Ground-state energy of soft matter in the plane with the flat-topped repulsion exp(−(r/1.6)⁵)

Identical classical particles lie in the plane at mean density 1, with the pair energy v(r) = exp(−(r/1.6)⁵). They may coincide. Bound e₀, the infimum of the energy per particle e over all periodic configurations, with any cell and any number of particles in it.

Bounds are rounded outwards (lower ones down, upper ones up). Unless stated otherwise, gaps come from the printed bounds, and shares of the gap are rounded so that they add up.

Poisson summation gives, for any smooth and rapidly falling radial h,
e = [ĥ(0) − h(0)]/2 + ½ Σ n (v − h)(r) + ½ Σ m ĥ(k),
where n is the mean number of partners at distance r, m ≥ 0 is the Bragg intensity at |k| > 0 (1 for each reciprocal vector of a lattice), and transforms use exp(−2πik·x). The first term is Cohn and Kumar's bound if h ≤ v and ĥ ≥ 0. Numerically v̂(0) = 7.136, and v̂ dips to −0.53 at k = 0.52, so h = v isn't allowed. The triangular crystal has its first Bragg shell at 1.075, and putting that at the dip would take (1.075/0.52)² = 4.3 particles per site.

The best trial crystal from a wider scan, and four of its rivals, with each pair on a site costing v(0) = 1. Both v and e use the unrounded r, and e covers all shells, with the tail bounded.
crystal | per site | first three r (n) on other sites | v(r) | e, at most
triangular | 4 | 2.149 (24), 3.722 (24), 4.298 (24) | 0.0126, <10⁻¹², <10⁻¹² | 1.65145
square | 4 | 2 (16), 2.828 (16), 4 (16) | 0.0473, 3.2×10⁻⁸, <10⁻¹² | 1.879
triangular | 5 | 2.403 (30), 4.162 (30), 4.806 (30) | 0.000482, <10⁻¹², <10⁻¹² | 2.008
square | 5 | 2.236 (20), 3.162 (20), 4.472 (20) | 0.00484, <10⁻¹², <10⁻¹² | 2.049
triangular | 3 | 1.861 (18), 3.224 (18), 3.722 (18) | 0.119, <10⁻¹², <10⁻¹² | 2.070

A certificate of degree 3. With x = 0.25πr² and y = πk²/0.25, the transform takes x, x², x³ times e⁻ˣ to 1 − y, 2 − 4y + y², 6 − 18y + 9y² − y³ times 0.25^(−1) e⁻ʸ. So
h = (0.9997 + 0.1349x + 0.1515x² − 0.0635x³) e⁻ˣ has
ĥ = 0.25^(−1) (1.0566 + 0.4021y − 0.42y² + 0.0635y³) e⁻ʸ.
Interval arithmetic proves h ≤ v and ĥ ≥ 0. It's nearly tight at r = 0 (v = 1.000, h = 0.9997), r = 2.11 (v = 0.01853, h = 0.01845) and k = 0.56 (ĥ = 0.00038). With ĥ(0) = 4.2264 it gives e₀ ≥ 1.613.

Higher degrees, verified in the same way, with the best of five widths. Gaps are relative to the upper bound. The shells (uncertified) are the first with a weight over 0.001 in the relaxed optimum, the cheapest n, m ≥ 0 that obey Poisson's formula to that degree. No configuration need have them.
degree | x/πr² | r (n) | k (m) | lower bound | gap | seconds (for that width)
3 | 0.25 | 0 (2.8), 2.111 (23.8) | 0.556 (6.28) | 1.6154 | 2.2% | 0.04
7 | 0.25 | 0 (2.85), 2.11 (23.2), 3.768 (36) | 0.548 (6.03), 0.979 (9.38) | 1.6394 | 0.73% | 0.09
15 | 0.25 | 0 (2.85), 2.11 (23.1), 3.657 (23.4) | 0.547 (6), 0.949 (6.08) | 1.64206 | 0.57% | 0.1
27 | 0.4 | 0 (2.85), 2.11 (23.1), 3.654 (23.1) | 0.547 (6), 0.948 (6) | 1.64211 | 0.57% | 0.2
Degree 41 gave no better verified bound. So 1.64211 ≤ e₀ ≤ 1.65145.

The gap, from unrounded values, shell by shell in the best trial state:
shell | n or m | share of gap
r = 0 | 3 | under 0.1%
r = 2.149 | 24 | 70.3%
r = 3.722 | 24 | 1.0%
k = 0.537 | 6 | 26.0%
k = 0.931 | 6 | 1.5%
k = 1.075 | 6 | 0.5%
Farther shells supply 0.7%.

The last h also proves e₀ ≥ 2.14211ρ − 0.5 at every density ρ. If no two particles are closer than r₀, h ≤ v is only needed beyond it, and degree 41 gives e ≥ 1.64457 for r₀ = 0.05 and e ≥ 1.65208 for r₀ = 0.1. So no configuration that keeps all particles 0.1 apart can reach e₀.